Cutting an acyclic C₁₂H₁₄ non-Kekulé diradical into fragments: lower bounds in the Hubbard model

The molecule is C₁₂H₁₄, with the SMILES [CH2]C=CC(=CC=C)C(C=C)=C[CH2]. Its 12 carbons, numbered in that order, have one π orbital each, and the 11 bonds are 1–2–…–7, 8–9–10, 11–12, 4–8 and 8–11. The Hamiltonian is H = −t Σ hᵢⱼ + U Σ nᵢ↑nᵢ↓, where hᵢⱼ = Σσ (c†ᵢσ cⱼσ + h.c.) hops along a bond. Here t = 1 and U = 6, so energies are in units of t.

We bound E₀, the lowest energy of this finite lattice model with 12 π electrons, using interacting pieces of at most six atoms.

Bounds are rounded outwards (lower ones down, upper ones up). Gaps and percentages come from the printed numbers.

From above, the best determinant found, with Sᶻ = 1, gives −3.556 and a Lanczos vector of spin 1 over 853,776 determinants gives E₀ ≤ −4.659, with a hopping energy of −8.52. For a lower bound, put xᵢ = nᵢ − 1 and qᵢ = xᵢ²/2. Since Σxᵢ = 0, the on-site terms equal 6Σqᵢ. If H is cut into pieces, E₀ is at least the sum of their lowest eigenvalues, each taken over all electron numbers N and spins S (Anderson's bound).

Start with the stars (an atom and its neighbours). A piece that lies inside a larger one is dropped. Each term is shared equally among those of the eight pieces that contain it. Like pieces share a row.

piece | how many | N, S | energy ≥
−h₁₂ − (1/2)h₂₃ + 6q₁ + 3q₂ + 2q₃ | 2 | 3, 1/2 | −0.87648
−(1/2)(h₂₃ + h₃₄) + 3q₂ + 2q₃ + (3/2)q₄ | 2 | 3, 1/2 | −0.60469
−(1/2)(h₃₄ + h₄₅ + h₄₈) + 2(q₃ + q₅) + (3/2)(q₄ + q₈) | 1 | 4, 1 | −0.90854
−(1/2)(h₄₈ + h₈₉ + h₈,₁₁) + (3/2)(q₄ + q₈) + 3(q₉ + q₁₁) | 1 | 4, 1 | −0.81888
−(1/2)h₈₉ − h₉,₁₀ + (3/2)q₈ + 3q₉ + 6q₁₀ | 2 | 3, 1/2 | −0.89003

So E₀ ≥ −2×0.87648 − 2×0.60469 − 0.90854 − 0.81888 − 2×0.89003 = −6.46982. The pieces' ground states disagree: ⟨h₃₄⟩ is 0.91 in {3, 4, 5, 8} but 1.26 in {2, 3, 4} (the symmetry-averaged trial state has 0.72), and ⟨q₈⟩ is 0.030 in {8, 9, 10} but 0.125 in {4, 8, 9, 11} (the trial state has 0.069). Moving a little of a term to the piece where it contributes the higher energy raises the sum.

The next table tunes the shares, then adds a free-electron piece that spans the whole graph (its minimum is −Σ|one-electron levels|), and then lets overlapping pieces trade terms Sᵢ·Sⱼ, xᵢxⱼ and longer hops that cancel in the sum.

pieces | how many | atoms in each | equal | tuned | free piece | trades | gap/hopping energy | seconds
bonds | 11 | 2 | −10.712 | −10.426 | −9.414 | −9.414 | 56% | 0.5
stars | 8 | 3–4 | −6.470 | −5.386 | −5.386 | −5.233 | 6.7% | 1.4
connected triples | 12 | 3 | −6.941 | −5.897 | −5.897 | −5.775 | 13% | 1.6
connected sets of four | 16 | 4 | −7.158 | −5.223 | −5.223 | −5.056 | 4.7% | 3.6
bonds with all their neighbours | 7 | 4–6 | −6.502 | −5.074 | −5.074 | −4.933 | 3.2% | 10

For the bonds with all their neighbours, the three steps remove 77%, 0% and 8% of the equal shares' gap.

Here is a whole certificate on the bonds with all their neighbours, with the shares from the column “tuned” rounded. Copies are images under the symmetries of H. A piece's slack is its mean in the symmetry-averaged trial state less its bound.

piece | copies | N, S | energy ≥ | slack
−h₁₂ − 0.92h₂₃ − 0.29h₃₄ + 6q₁ + 6.04q₂ + 4.04q₃ − 0.19q₄ | 2 | 3, 1/2 or 5, 1/2 | −1.040 | 0.051
−0.08h₂₃ − 0.31h₃₄ − 0.22h₄₅ − 0.2h₄₈ − 0.04q₂ + 1.38q₃ + 2.28q₄ + 0.32q₅ + 0.14q₈ | 2 | 5, 1/2 | −0.355 | 0.064
−0.18(h₃₄ + h₄₅) − 0.26h₄₈ − 0.06(h₈₉ + h₈,₁₁) + 0.26(q₃ + q₅) + 1.9q₄ + 1.06q₈ | 1 | tie, 5 to 7 electrons | −0.317 | 0.063
−0.17(h₄₈ + h₈,₁₁) − 0.77h₈₉ − h₉,₁₀ − 0.04q₄ + 2.33q₈ + 5.77q₉ + 6q₁₀ + 0.23q₁₁ | 2 | 5, 1/2 | −0.987 | 0.064

So E₀ ≥ −2×1.040 − 2×0.355 − 0.317 − 2×0.987 = −5.081. The slacks of all copies add up to 0.421, which is this certificate's gap up to rounding, and 30% of that lies in the piece on {2, 3, 4, 5, 8} and its image. The best entry in the table of all the cuts gives −4.933 ≤ E₀ ≤ −4.659.